Building the Kantorovich potential of four electrons on 8 sites of a body-centred cubic lattice

A finite lattice model has four electrons, at most one per site. With coordinates in units of 1/√3, the sites are A (0,5,0), B (1,0,1), C (3,2,1), D (1,4,1), E (2,1,2), F (0,3,2), G (2,3,2), H (1,2,3). The softened Coulomb pair energy 120/√(r² + 1) is rounded to w = 85, 79, 63, 56, 54, 48, 44, 40, 38 at squared distances r² = 1, 4/3, 8/3, 11/3, 4, 16/3, 19/3, 8, 9. The mean occupations are ρ = A 0.6, B 0.6, C 0.2, D 0.8, E 0.6, F 0.4, G 0.2, H 0.6. A plan is a mixture of configurations (lists of occupied sites) with these means, and V is the least mean repulsion of any plan. No quantum state with these occupations has less.

The pair energies are
   B  C  D  E  F  G  H
A 38 44 85 40 63 54 44
B    63 48 85 56 56 63
C       63 85 56 85 63
D          56 85 85 63
E             63 79 85
F                79 85
G                   85

Given any potential u on the sites, call a configuration's repulsion minus its sum of u its net energy. If c is the lowest of the 70 net energies, averaging gives V ≥ c + Σ u_i ρ_i. Start from the Fermi–Amaldi potential, 3/4 of Σ_{j≠i} w_ij ρ_j, rounded: u = A 140, B 147, C 182, D 161, E 172, F 191, G 211, H 172. The lowest are ABFG, ACFG, with c = 346 − 140 − 147 − 191 − 211 = −343, so V ≥ −343 + 662.4 = 319.4.

If every lowest configuration has at most k electrons in a set S, but ρ(S) > k, raising u on S by δ gains δ(ρ(S) − k), until a fuller configuration ties. Each step scans many sets for an S with a large gain. It lists the configurations that are lowest, then one that ties with them soonest and its present net energy.
1. S = D has ρ = 0.8 but gets none from ABFG, ACFG. BCDF has 1 there, at 371 − 147 − 182 − 161 − 191 = −310, so δ = 33. Now u = (140, 147, 182, 194, 172, 191, 211, 172), c = −343, V ≥ 345.8.
2. S = ABDEFH has ρ = 3.6 but gets at most 3 from ABFG, ACFG, BCDF. ABDH has 4 there, at 341 − 140 − 147 − 194 − 172 = −312, so δ = 31. Now u = (171, 178, 182, 225, 203, 222, 211, 203), c = −436, V ≥ 364.4.
3. S = CEGH has ρ = 1.6 but gets 1 from ABDH, ABFG, BCDF. ADEH has 2 there, at 373 − 171 − 225 − 203 − 203 = −429, so δ = 7. Now u = (171, 178, 189, 225, 210, 222, 218, 210), c = −443, V ≥ 368.6.
4. S = BCEGH has ρ = 2.2 but gets 2 from ABDH, ABFG, ADEH, AEFG, BCDF. BCDH has 3 there, at 363 − 178 − 189 − 225 − 210 = −439, so δ = 4. Now u = (171, 182, 193, 225, 214, 222, 222, 214), c = −451, V ≥ 369.4.
5. S = BE has ρ = 1.2 but gets 1 from ABDH, ABFG, ADEH, AEFG, BCDF, BCDH. BDEF has 2 there, at 393 − 182 − 225 − 214 − 222 = −450, so δ = 1. Now u = (171, 183, 193, 225, 215, 222, 222, 214), c = −452, V ≥ 369.6.

The lowest configurations can now be mixed into ρ, and such a plan attains the bound:
probability | configuration | repulsion | sum of u
0.2 | ABDH | 38 + 85 + 44 + 48 + 63 + 63 = 341 | 793
0.2 | ADEH | 85 + 40 + 44 + 56 + 63 + 85 = 373 | 825
0.2 | AEFG | 40 + 63 + 54 + 63 + 79 + 79 = 378 | 830
0.2 | BCDH | 63 + 48 + 63 + 63 + 63 + 63 = 363 | 815
0.2 | BDEF | 48 + 85 + 56 + 56 + 85 + 63 = 393 | 845
Hence V = 0.2·341 + 0.2·373 + 0.2·378 + 0.2·363 + 0.2·393 = 369.6, which is 71.8 below the mean field, Σ_{i<j} w_ij ρ_i ρ_j = 441.4. Relative to that 71.8, the gap was 70% initially, 33% after step 1, 1.4% after step 3 and 0.28% after step 4.

A state with this density exceeds V by its mean net energy above c. The next configurations are ABGH (2 above), ACEF (2 above), ABCF (3 above), CDEF (5 above), ABCH (6 above) and ABEF (6 above). So any state with this density, quantum or classical, whose repulsion is at most 369.8 has at least 90% of its probability on the seven lowest ones.